17 free fermions in a polyomino of 13 squares

· A · · ·
B C · · ·
· D E F G
H I J K ·
L M · · ·

A to M are unit squares. Spinless fermions fill the lowest 17 levels λₙ of the continuum −∇² in their union, which has hard walls. Bound each level and the total energy. Which level is sin πx sin πy?

Bounds are rounded outwards (lower ones down, upper ones up). Gaps and percentages come from the printed bounds.

With area 13, the Li–Yau bound on the sum is 2π×17²/13 ≥ 139.6. Cutting the region into rectangles, and freeing each side that isn't entirely wall, lowers every level. A rectangle's levels are π² times the sum of (half-waves/length)² along x and y:

piece | size | hard on | levels/π²
AC | 1×2 | right, top | (1/2)² + (1/4)² = 5/16; (1/2)² + (3/4)² = 13/16; too high: (1/2)² + (5/4)² = 29/16
B | 1×1 | left, bottom, top | (1/2)² + 1 = 5/4; too high: (3/2)² + 1 = 13/4
D | 1×1 | left | (1/2)² + 0 = 1/4; (1/2)² + 1 = 5/4; too high: (3/2)² + 0 = 9/4
EFJK | 2×2 | bottom, top | 0 + (1/2)² = 1/4; (1/2)² + (1/2)² = 1/2; 0 + 1 = 1; (1/2)² + 1 = 5/4; 1 + (1/2)² = 5/4; too high: 1 + 1 = 2
G | 1×1 | right, bottom, top | (1/2)² + 1 = 5/4; too high: (3/2)² + 1 = 13/4
HILM | 2×2 | left, bottom | (1/4)² + (1/4)² = 1/8; (1/4)² + (3/4)² = 5/8; (3/4)² + (1/4)² = 5/8; (3/4)² + (3/4)² = 9/8; (1/4)² + (5/4)² = 13/8; (5/4)² + (1/4)² = 13/8; too high: (3/4)² + (5/4)² = 17/8

Hard partitions raise every level:

piece | size | levels/π²
ACD | 1×3 | 1 + (1/3)² = 10/9; 1 + (2/3)² = 13/9; 1 + 1 = 2; too high: 1 + (4/3)² = 25/9
B, G | 1×1 | 1 + 1 = 2; too high: 1 + 2² = 5
EFJK, HILM | 2×2 | (1/2)² + (1/2)² = 1/2; (1/2)² + 1 = 5/4; 1 + (1/2)² = 5/4; 1 + 1 = 2; (1/2)² + (3/2)² = 5/2; (3/2)² + (1/2)² = 5/2; too high: 1 + (3/2)² = 13/4

Crouzeix–Raviart levels μₙ on triangles of diameter at most h give 1/λₙ ≤ 1/μₙ + (0.1893h)² (Liu). This proves λ₂₀ ≥ 26.6, which lets the Lehmann–Goerisch method turn 19 piecewise polynomial Ritz functions into lower bounds. Level by level, there are four lower bounds and two upper ones:

n | ≥ cut | ≥ enclosing 5×5 box | ≥ Liu | ≥ Lehmann | ≤ Ritz | ≤ partitioned
1 | 1.23 | 0.78 | 3.04 | 3.0804 | 3.0805 | 4.94
2 | 2.46 | 1.97 | 4.57 | 4.6087 | 4.6088 | 4.94
3 | 2.46 | 1.97 | 6.36 | 6.4427 | 6.4428 | 10.97
4 | 3.08 | 3.15 | 7.95 | 8.1076 | 8.1078 | 12.34
5 | 4.93 | 3.94 | 10.05 | 10.1959 | 10.1960 | 12.34
6 | 6.16 | 3.94 | 10.21 | 10.3592 | 10.3594 | 12.34
7 | 6.16 | 5.13 | 11.85 | 12.0185 | 12.0186 | 12.34
8 | 8.01 | 5.13 | 12.48 | 12.6476 | 12.6477 | 14.26
9 | 9.86 | 6.71 | 13.48 | 13.6695 | 13.6697 | 19.74
10 | 11.10 | 6.71 | 14.65 | 14.8800 | 14.8802 | 19.74
11 | 12.33 | 7.10 | 15.93 | 16.1910 | 16.1912 | 19.74
12 | 12.33 | 7.89 | 16.86 | 17.1587 | 17.1589 | 19.74
13 | 12.33 | 7.89 | 18.98 | 19.3740 | 19.3744 | 19.74
14 | 12.33 | 9.86 | 19.35 | 19.7391 | 19.7393 | 24.68
15 | 12.33 | 9.86 | 20.48 | 20.9433 | 20.9440 | 24.68
16 | 16.03 | 10.26 | 22.27 | 22.7600 | 22.7623 | 24.68
17 | 16.03 | 10.26 | 23.47 | 23.9308 | 23.9389 | 24.68

Below, bracketing sums the cut and partitioned columns, and the finer Liu row and the last row sum theirs. The other rows are separate runs. Rows with a polynomial degree use Lehmann–Goerisch and Ritz, on meshes that are plain or graded towards the re-entrant corners. Liu's totals are compared with the last upper bound.

method | size | total ≥ | total ≤ | gap/upper | time
bracketing | 6 and 5 pieces | 149 | 282 | 47% | –
Liu, h = 0.50 | 290 edges | 187.3 | – | 21% | 40 ms
Liu, h = 0.13 | 4904 edges | 231.9 | – | 1.8% | 0.6 s
degree 2 | 83 functions | no bound, as Ritz value 19 is 30.30 | 261.9 | – | 5 ms
degree 3 | 202 functions | 212 | 238 | 11% | 20 ms
degree 3, graded | 814 functions | 225 | 237 | 5.1% | 50 ms
degree 5, graded | 4076 functions | 236.107 | 236.121 | 0.0059% | 0.3 s

The function sin πx sin πy vanishes on every grid line, so 2π² = 19.739… is an exact level. Only the enclosure of λ₁₄ contains it, so it is that level, and simple. It has 13 nodal domains, where Courant's theorem allows 14.